Casimir bounds for spins 1/2 and 5/2 on a strip of 6 edge-sharing triangles

Sites 1, 3, 6, 8 have spin s = 1/2; sites 2, 4, 5, 7 have spin s = 5/2. H = Σ J Sᵢ·Sⱼ over 13 bonds:
J = 4 on 1–2, 2–3, 6–7, 7–8
J = 2 on 3–4, 5–6
J = 1 on 1–3, 3–5, 4–5, 4–6, 6–8
J = −1 on 2–4, 5–7
Bound E₀, the lowest of its 20,736 energies, by splitting H into solvable pieces.

Bounds are rounded outwards (lower ones down, upper ones up). Gaps, the slack and its shares come from the printed numbers.

If H is a sum of pieces, E₀ is at least the sum of their lowest eigenvalues. S(A) sums the spins on the sites A, so S(A)² = Σ s(s+1) + 2Σ Sᵢ·Sⱼ. Two such spins of sizes a and b, coupled to c (written a ⊗ b → c), have S(A)·S(B) = [c(c+1) − a(a+1) − b(b+1)]/2. Images are under (1 8)(2 7)(3 6)(4 5).

Minimizing each bond, E₀ ≥ −4×4×(1/2)×(5/2 + 1) − 2×(1/2)×(1/2 + 1) − 2×(5/2)×(5/2) − 2×2×(1/2)×(5/2 + 1) − 2×(1/2)×(5/2 + 1) − (5/2)×(5/2 + 1) = −61.25. That would need S₃·S(1,2,4,5) = −0.75 − 3×1.75 = −6, below its minimum −4.5.

A star is a site with some of its neighbours. A linear program shares the couplings among stars:
  S₃·S(1,2,4,5) ≥ −(1/2)×(8 + 1) = −4.5; likewise S₆·S(4,5,7,8)
  2.5 S₂·S(1,3) ≥ −2.5×1×(5/2 + 1) = −8.75; likewise S₇·S(6,8)
  0.5 S₃·S(2,4) ≥ −0.5×(1/2)×(5 + 1) = −1.5; likewise S₆·S(5,7)
  0.5 S₄·S(3,5) ≥ −0.5×(5/2)×(3 + 1) = −5; likewise S₅·S(4,6)
  1.5 S₁·S₂ ≥ −1.5×(1/2)×(5/2 + 1) = −2.625; likewise S₇·S₈
  −S₂·S₄ ≥ −(5/2)×(5/2) = −6.25; likewise S₅·S₇
Pairs in several pieces get their full J: 2.5 + 1.5 = 4 on 1–2; 2.5 + 1 + 0.5 = 4 on 2–3; 1 + 2×0.5 = 2 on 3–4; 2×0.5 = 1 on 4–5 (and pairs equivalent by symmetry). So E₀ ≥ −2×4.5 − 2×8.75 − 2×1.5 − 2×5 − 2×2.625 − 2×6.25 = −57.25. No weights do better: ⟨Sᵢ·Sⱼ⟩ = −1.75 on 1–2, 2–3, 6–7, 7–8; −0.25 on 1–3, 6–8; 6.25 on 2–4, 5–7; −1.25 on 3–4, 3–5, 4–6, 5–6; −8.75 on 4–5 obeys all such inequalities at this energy. But it makes S(3,4,5)² = 18.25 + 2×(−2×1.25 − 8.75) = −4.25, below its minimum 0.75.

Adding triangles:
  0.5 S₃·S(2,4,5) ≥ −0.5×(1/2)×(15/2 + 1) = −2.125; likewise S₆·S(4,5,7)
  0.5 S(1,2,3)² ≥ 0.5×(3/2)×(5/2) = 1.875; likewise S(6,7,8)²
  1.5 S₂·S(1,3) ≥ −1.5×1×(5/2 + 1) = −5.25; likewise S₇·S(6,8)
  S₃·S(2,4) ≥ −(1/2)×(5 + 1) = −3; likewise S₆·S(5,7)
  0.25 S(3,4,5)² ≥ 0.25×(1/2)×(3/2) = 0.1875; likewise S(4,5,6)²
  1.5 S₁·S₂ ≥ −1.5×(1/2)×(5/2 + 1) = −2.625; likewise S₇·S₈
  −S₂·S₄ ≥ −(5/2)×(5/2) = −6.25; likewise S₅·S₇
Pairs in several pieces get their full J: 2×1.5 + 1 = 4 on 1–2; 1.5 + 2×1 + 0.5 = 4 on 2–3; 1 + 2×0.5 = 2 on 3–4; 2×0.5 = 1 on 3–5, 4–5 (and pairs equivalent by symmetry). Subtract the squares' s(s+1) terms, 2.5×0.75 + 2×8.75 = 19.375. So E₀ ≥ −2×2.125 + 2×1.875 − 2×5.25 − 2×3 + 2×0.1875 − 2×2.625 − 2×6.25 − 19.375 = −53.75. Bicliques such as S(1,4)·S(2,3) gain nothing.

S(A)², S(B)² and S(A)·S(B) commute, so mixed pieces are solvable too, bonded or not:
  −(3/20) S₂·S(4,5,6) + (7/40) S(4,5,6)² is least at 5/2 ⊗ 1/2 → 3: −(3/20)×(5/4) + (7/40)×(3/4) = −9/160 [2 images]
  (17/20) S₃·S(2,4,5) + (3/40) S(2,4,5)² is least at 1/2 ⊗ 5/2 → 2: (17/20)×(−7/4) + (3/40)×(35/4) = −133/160 [2 images]
  (47/20) S₂·S(1,3) + (1/2) S(1,3)² is least at 5/2 ⊗ 1 → 3/2: (47/20)×(−7/2) + (1/2)×2 = −289/40 [2 images]
  (4/5) S₃·S(2,4) − (2/5) S(2,4)² is least at 1/2 ⊗ 5 → 9/2: (4/5)×(−3) − (2/5)×30 = −72/5 [2 images]
  −(1/5) S₄·S(2,6) + (3/40) S(2,6)² is least at 5/2 ⊗ 3 → 11/2: −(1/5)×(15/2) + (3/40)×12 = −3/5 [2 images]
  (33/20) S₁·S₂ ≥ −(33/20)×(1/2)×(5/2 + 1) = −231/80; likewise S₇·S₈
Pairs in several pieces get their full J: 47/20 + 33/20 = 4 on 1–2; 47/20 + 17/20 + 4/5 = 4 on 2–3; 3/20 − 3/20 − 1/5 − 4/5 = −1 on 2–4; 3/20 − 3/20 = 0 on 2–5, 2–6; 17/20 + 4/5 + 7/20 = 2 on 3–4; 17/20 + 7/20 − 1/5 = 1 on 3–5; 2×7/20 + 2×3/20 = 1 on 4–5 (and pairs equivalent by symmetry). Subtract the squares' s(s+1) terms, −(3/10)×(35/4) + (5/2)×(3/4) = −3/4. So E₀ ≥ −2×9/160 − 2×133/160 − 2×289/40 − 2×72/5 − 2×3/5 − 2×231/80 + 3/4 = −205/4.

Any state's mean energy bounds E₀ from above. A collinear state with 2, 4, 6, 8 down frustrates 1–3, 3–5, 4–6, 6–8 and gives −3×6.25 − 4×5 − 2×2.5 + 2×0.25 + 2×1.25 = −40.75. In a coupled state Sᵢ acts as gᵢS(A) (projection theorem), with g = 1 at first. Joining A to B adds the energy K times the product S(A)·S(B), where K = Σ J gᵢgⱼ over the bonds between them:
  S₁ with S₂, 1/2 ⊗ 5/2 → 2: product (6 − 0.75 − 8.75)/2 = −1.75, K = 4, energy −7; g scales by (0.75 − 1.75)/6 = −1/6 and 7/6.
  S₇ with S₈, 5/2 ⊗ 1/2 → 2: product (6 − 8.75 − 0.75)/2 = −1.75, K = 4, energy −7; g scales by (8.75 − 1.75)/6 = 7/6 and −1/6.
  S₅ with S(7,8), 5/2 ⊗ 2 → 9/2: product (24.75 − 8.75 − 6)/2 = 5, K = −1×(7/6) = −7/6, energy −35/6; g scales by (8.75 + 5)/24.75 = 5/9 and 4/9.
  S(1,2) with S₄, 2 ⊗ 5/2 → 9/2: product (24.75 − 6 − 8.75)/2 = 5, K = −1×(7/6) = −7/6, energy −35/6; g scales by (6 + 5)/24.75 = 4/9 and 5/9.
  S(5,7,8) with S₆, 9/2 ⊗ 1/2 → 4: product (20 − 24.75 − 0.75)/2 = −2.75, K = 2×(5/9) + 4×(14/27) + 1×(−2/27) = 28/9, energy −77/9; g scales by (24.75 − 2.75)/20 = 11/10 and −1/10.
  S₃ with S(5,6,7,8), 1/2 ⊗ 4 → 9/2: product (24.75 − 0.75 − 20)/2 = 2, K = 1×(11/18) = 11/18, energy 11/9; g scales by (0.75 + 2)/24.75 = 1/9 and 8/9.
  S(1,2,4) with S(3,5,6,7,8), 9/2 ⊗ 9/2 → 0: product (0 − 24.75 − 24.75)/2 = −24.75, K = 1×(−2/27)×(1/9) + 4×(1/9)×(14/27) + 2×(1/9)×(5/9) + 1×(44/81)×(5/9) + 1×(−4/45)×(5/9) = 436/729, energy −1199/81.
So E₀ ≤ −2×7 − 2×35/6 − 77/9 + 11/9 − 1199/81 = −3872/81, with S = 0.

method | certified E₀ | relative gap to −48.870
13 bonds | ≥ −61.250 | 25%
+ 54 stars | ≥ −57.250 | 17%
+ 6 triangles | ≥ −53.750 | 10%
+ 5 bicliques | ≥ −53.750 | 10%
12 pieces as above | ≥ −51.250 | 4.9%
SDP, ⟨O†O⟩ ≥ 0 for O linear in the spins (16 moments, <0.1 s) | ≥ −70.862 | 45%
SDP, O quadratic (176 moments, <0.1 s) | ≥ −48.892 | 0.045%
collinear | ≤ −40.750 | 17%
coupled | ≤ −47.802 | 2.2%
diagonalization (blocks ≤ 360, 0.3 s) | −48.871 to −48.870 | 0

Uncertified ⟨Sᵢ·Sⱼ⟩, averaged over images, in the ground state (coupled state in brackets): −1.72 (−1.75) on 1–2, 0.25 (0.20) on 1–3, −1.64 (−1.43) on 2–3, 5.92 (5.83) on 2–4, −1.28 (−1.53) on 3–4, 1.17 (1.22) on 3–5, −7.84 (−7.47) on 4–5. The last split's slack, −48.87 + 51.25 = 2.38, divides among its pieces by how far their means in that state (from unrounded correlations) exceed their minima:
piece | mean | minimum | share with images
−0.15 S₂·S(4,5,6) + 0.175 S(4,5,6)² | 0.37 | −9/160 | 36%
0.8 S₃·S(2,4) − 0.4 S(2,4)² | −14.07 | −14.4 | 28%
2.35 S₂·S(1,3) + 0.5 S(1,3)² | −6.907 | −7.225 | 27%
−0.2 S₄·S(2,6) + 0.075 S(2,6)² | −0.540 | −0.6 | 5%
1.65 S₁·S₂ | −2.845 | −2.8875 | 4%
0.85 S₃·S(2,4,5) + 0.075 S(2,4,5)² | −0.816 | −133/160 | 1%
Rounding makes the shares total 101%.

Diagonalization finds S = 0 for the ground state. It puts other total spins, led by 1, above −48.706, so at least 0.164 higher.